Squares of spin sums for a Heisenberg magnet on a graph of six sites and eight bonds

Site i has spin sᵢ and spin vector Sᵢ (ħ = 1). Enclose the lowest eigenvalue E₀ of
  H = S₁·S₂ + S₁·S₃ + 4S₁·S₄ + 3S₂·S₅ + 3S₃·S₅ + 4S₄·S₅ + S₄·S₆ + S₅·S₆, with spin 1 on sites 1 and 5; 7/2 on sites 2, 3, 4 and 6

Bounds are rounded outwards (lower ones down, upper ones up). Percentages come from the rounded numbers as printed, and those for product states are rounded up.

Each Sᵢ² is a number, so any diagonal may be added to the matrix of couplings. The diagonal (33/2, 3/2, 3/2, 4, 25, 1/2) makes it positive semidefinite:
  2H + (33/2)S₁² + (3/2)S₂² + (3/2)S₃² + 4S₄² + 25S₅² + (1/2)S₆² = (1/2)(2S₄ + 2S₅ + S₆)² + 2(2S₁ + S₄ + S₅)² + (1/6)(2S₁ + 3S₂ + 6S₅)² + (1/6)(2S₁ + 3S₃ + 6S₅)² + (1/9)(−8S₁ + 9S₅)² + (1/18)S₁².
So E₀ ≥ −[(33/2)·2 + (3/2)·(63/4) + (3/2)·(63/4) + 4·(63/4) + 25·2 + (1/2)·(63/4)]/2 = −1609/16 = −100.5625. Not every square can vanish:
  (2S₄ + 2S₅ + S₆)² ≥ 23/4. With A = S₄ + S₅ and B = S₆ it equals 2(A + B)² + 2A² − B², which is least when A + B, A and B have the spins 1, 5/2 and 7/2.
  (2S₁ + S₄ + S₅)² ≥ 11/4. With A = S₁ and B = S₄ + S₅ it equals 2(A + B)² + 2A² − B², which is least when the spins are 3/2, 1 and 5/2.
  (−8S₁ + 9S₅)² ≥ 146. With A = S₁ and B = S₅ it equals −72(A + B)² + 136A² + 153B², which is least when the spins are 2, 1 and 1.
  S₁² ≥ 2, as its spin is at least 1.
This adds [(1/2)·(23/4) + 2·(11/4) + (1/9)·146 + (1/18)·2]/2, and E₀ ≥ −2117/24 ≥ −88.2084.

For an upper bound, take coherent spins in a plane, with sites 1 to 6 at 0°, 180°, 180°, 180°, 0°, 0°. Each bond gives its coupling times sᵢsⱼ times a cosine. Leaving out any zeros, ⟨H⟩ = (7/2)·(−1) + (7/2)·(−1) + 14·(−1) + (21/2)·(−1) + (21/2)·(−1) + 14·(−1) + (49/4)·(−1) + 7/2 = −259/4 = −64.75. For classical vectors of lengths sᵢ the same identity gives H ≥ −1067/16, so no product state is more than 3.0% deeper.

To do better, take the state with
  S₂ + S₃ + S₄ (spin 21/2) and S₁ + S₅ + S₆ (spin 11/2) coupled to spin 5 up, with scalar product −253/4 and ⟨S₁ᶻ⟩ = ⟨S₅ᶻ⟩ = −5/6, ⟨S₂ᶻ⟩ = ⟨S₃ᶻ⟩ = ⟨S₄ᶻ⟩ = 115/36, ⟨S₆ᶻ⟩ = −35/12
In a group of sites at its largest spin p, Sᵢ acts as sᵢ/p times the group's spin, and an inner bond gives sᵢsⱼ. The moments follow from a rule: if spins p and q are coupled to total spin S with Sᶻ = S, the first has the mean z component [S(S+1) + p(p+1) − q(q+1)]/(2S + 2). This gives ⟨H⟩ = −23/6 − 23/6 + 4·(−23/6) + 3·(−23/6) + 3·(−23/6) + 4·(−23/6) − 161/12 + 7/2 = −285/4 = −71.25.

Hence −88.2084 ≤ E₀ ≤ −71.25, a gap of 24% of the trial energy's depth below the spectrum's mean (at 0). Numerically (uncertified) E₀ ≈ −72.4210, so the lower bound has 93% of the slack.